Delsarte–Yudin bounds for 92 particles on the sphere S² with the long-range repulsion −√r

N = 92 classical particles lie on the unit sphere in ℝ³, and r is the chord between two. The energy E sums −√r over all 4186 pairs, and E₀ is its minimum.

Bounds are rounded outwards (lower ones down, upper ones up). Gaps come from the printed bounds, and shares of the gap are rounded so that they add up.

With t = x·y = 1 − r²/2, a pair has f(t) = −(2 − 2t)^(1/4). The zonal polynomials of S² are P₁ = t, P₂ = (3t² − 1)/2, P₃ = (5t³ − 3t)/2, P₄ = (35t⁴ − 30t² + 3)/8, P₅ = (63t⁵ − 70t³ + 15t)/8, P₆ = (231t⁶ − 315t⁴ + 105t² − 5)/16, … By the addition theorem, each structure factor S_k = 1 + (1/46) Σ_pairs P_k(t) is a sum of squares. For h = Σ c_k P_k,
E = 4232 c₀ − 46 h(1) + Σ_pairs (f − h) + 46 Σ_(k≥1) c_k S_k,
so E₀ ≥ 4232 c₀ − 46 h(1) if h ≤ f and c₁, c₂, … ≥ 0.

Where should h touch f? The uniform moments are ⟨t^j⟩ = 0, 1/3, 0, 1/5, 0, 1/7, 0, 1/9, 0, … If S₁ to S_m vanished, a particle's 91 partners would have Σ t^j = 92⟨t^j⟩ − 1 = −1, 89/3, −1, 87/5, −1, 85/7, −1, 83/9, −1, … up to j = m. Rule m, the Gauss or Radau quadrature for these sums, puts w partners at each root t of a polynomial. As f's derivatives are nonnegative, its Hermite interpolant there is an h ≤ f. Each has c_k ≥ 0, and proves E₀ ≥ 46 Σ w f. The last column is the rule's own 1 + Σ w P_(m+1)(t), which no real configuration can make negative. The table skips some m, and its entries are calculated from the unrounded t and w.
m | polynomial | t (w) | f(t) | lower bound | S_(m+1)
1 | 91t + 1 | −0.011 (91) | −1.192 | −4992 | −44
2 | (t + 1)(135t − 43) | −1 (22.74), 0.319 (68.26) | −1.414, −1.080 | −4872.1 | −49
3 | 132t² + 3t − 43 | −0.582 (45.47), 0.560 (45.53) | −1.334, −0.9688 | −4818.8 | −34
4 | (t + 1)(215t² − 80t − 43) | −1 (10.1), −0.298 (46.59), 0.670 (34.31) | −1.414, −1.269, −0.9011 | −4799.8 | −36
5 | 415t³ + 15t² − 243t − 3 | −0.777 (25.24), −0.012 (40.39), 0.754 (25.37) | −1.373, −1.193, −0.8379 | −4788.3 | −28
7 | 665t⁴ + 35t³ − 555t² − 15t + 54 | −0.863 (15.78), −0.349 (29.59), 0.322 (29.61), 0.838 (16.02) | −1.389, −1.282, −1.079, −0.7548 | −4779.18 | −24
12 | degree 7 | −1 (1.83), −0.857 (10.76), −0.549 (17.13), −0.137 (20.12), 0.297 (19.15), 0.669 (14.5), 0.910 (7.51) | −1.414, −1.388, −1.327, −1.228, −1.089, −0.9023, −0.6514 | −4774.250 | −17
16 | degree 9 | −1 (1.04), −0.918 (6.24), …, 0.486 (13.31), 0.744 (10.19), 0.921 (6.01) | −1.414, −1.400, …, −1.007, −0.8462, −0.6301 | −4773.8969 | −2.0
17 | degree 9 | −0.980 (2.44), −0.885 (6.36), …, 0.489 (13.15), 0.744 (10.12), 0.921 (6) | −1.411, −1.393, …, −1.005, −0.8455, −0.6299 | −4773.8954 | 14
At m = 18, the rule has a root outside (−1, 1). Rule 17 has S₁₉ = 11, S₂₀ = −11, S₂₁ = 0.55, S₂₂ = −0.27, S₂₃ = −0.53.

For an explicit h of degree 5, round the nodes to −0.8, −0.8, 0, 0, 0.8, 0.8 (doubled where h is tangent). Calculated unrounded and shown to 4 decimals, f's divided differences are
order 0: −1.3774, −1.3774, −1.1892, −1.1892, −0.7953, −0.7953
order 1: 0.1913, 0.2353, 0.2973, 0.4924, 0.9941
order 2: 0.055, 0.0775, 0.2439, 0.6271
order 3: 0.0281, 0.104, 0.479
order 4: 0.0474, 0.2344
order 5: 0.1168
h = −1.3774 + 0.1913(t + 0.8) + 0.055(t + 0.8)² + 0.0281(t + 0.8)²t + 0.0474(t + 0.8)²t² + 0.1168(t + 0.8)²t²(t − 0.8)
= −1.1892 + 0.2973t + 0.0705t² + 0.0292t³ + 0.1409t⁴ + 0.1168t⁵
= −1.1375 + 0.3649 P₁ + 0.1275 P₂ + 0.0636 P₃ + 0.0322 P₄ + 0.0148 P₅.
Here f − h = (t + 0.8)²t²(t − 0.8)² f⁽⁶⁾(ξ)/720 ≥ 0, h(1) = −0.53 and E₀ ≥ −4790.

Rule 17 violates S₂₀ ≥ 0. Linear programs go further, with h ≤ f proved in interval arithmetic.
degree | k > 17 held at S_k ≈ 0 | nearest shells t (w) with w ≥ 0.01, uncertified | lower bound | next S_k ≤ −0.002 (k ≤ 44) | seconds
20 | 20 | 0.49 (13.07), 0.745 (10.1), 0.921 (6) | −4773.8950 | S₂₁ = −9.4 | 0.1
21 | 20, 21 | 0.493 (12.84), 0.745 (10.05), 0.921 (5.99) | −4773.8944 | S₂₂ = −8.2 | 0.1
22 | 20, 21, 22 | 0.505 (11.77), 0.747 (9.91), 0.921 (5.97) | −4773.8926 | S₂₃ = −5.7 | 0.1
23 | 19, 20, 21, 22, 23 | 0.522 (9.66), 0.748 (9.74), 0.922 (5.96) | −4773.8912 | S₂₄ = −7.3 | 0.1
44 | 19, 20, 21, 22, 23, 24, 25, 26, 27, 28, 29, 33, 34, 35, 38, 39, 40, 41, 42, 43, 44 | 0.701 (5.37), 0.773 (5.54), 0.922 (5.84) | −4773.8828 | – | 0.3

The best of 1000 numerical descents has, numerically, the point group D2, 23 kinds of site and the Delaunay coordinations 5 (×12), 6 (×80), with t from −1 to 0.934. Its verified energy gives −4773.8828 ≤ E₀ ≤ −4773.8504. Random positions average −4735.92, so the correlation energy (the amount that the upper bound saves) is 37.93. Relative to the correlation energy, the gap is 575% at degree 1, 259% at 2, 119% at 3, 68% at 4, 38% at 5, 14% at 7, 1.1% at 12, 0.12% at 16, 0.12% at 17, 0.12% at 20, 0.12% at 21, 0.11% at 22, 0.11% at 23 and 0.085% at 44.

Of the remaining gap of 0.0324, Σ (f − h) supplies 42.7% (all shares are uncertified, and from unrounded values). Here the trial's pairs are assigned to the relaxed optimum's nearest shell in t, for the first 7 of 20:
r | partners, relaxed | partners, trial | share of gap
0.394 | 5.84 | 5.87 | 39.0%
0.674 | 5.54 | 5.91 | 2.8%
0.773 | 5.37 | 5.17 | 0.3%
1.002 | 9.90 | 9.26 | 0.1%
1.107 | 0.45 | 2.26 | under 0.1%
1.124 | 4.23 | 3.48 | under 0.1%
1.274 | 5.58 | 4.96 | under 0.1%
The S_k supply 57.3%, with 31.1% from those that the next table leaves out. Forbidding P_k at degree 44 adds the last column to the relative gap. A 0 means zero within the solvers' tolerance.
k | c_k | relaxed S_k | trial S_k | share of gap | loss
1 | 0.375 | 0 | 0 | 0% | 2200%
2 | 0.141 | 0 | 1.6×10⁻⁶ | under 0.1% | 474%
12 | 0.00205 | 0 | 0.020 | 5.7% | 1.4%
14 | 0.000582 | 0 | 0.085 | 7.0% | 0.39%
15 | 0.000240 | 0 | 0.021 | 0.7% | 0.17%
16 | 6.53×10⁻⁵ | 0 | 0.41 | 3.8% | 0.025%
17 | 0 | 3.6 | 5.9 | 0% | 0
18 | 0 | 12 | 6.6 | 0% | 0
19 | 2.84×10⁻⁵ | 0 | 0.64 | 2.6% | 0.0059%
20 | 6.31×10⁻⁵ | 0 | 0.72 | 6.4% | 0.018%

No slack term can exceed the gap, so a ground state has every r ≥ 0.17 (by interval bounds on the last f − h; the trial's least is 0.363) and S₁ ≤ 0.0324/(46c₁) ≤ 0.0019, or |Σx| ≤ 0.42.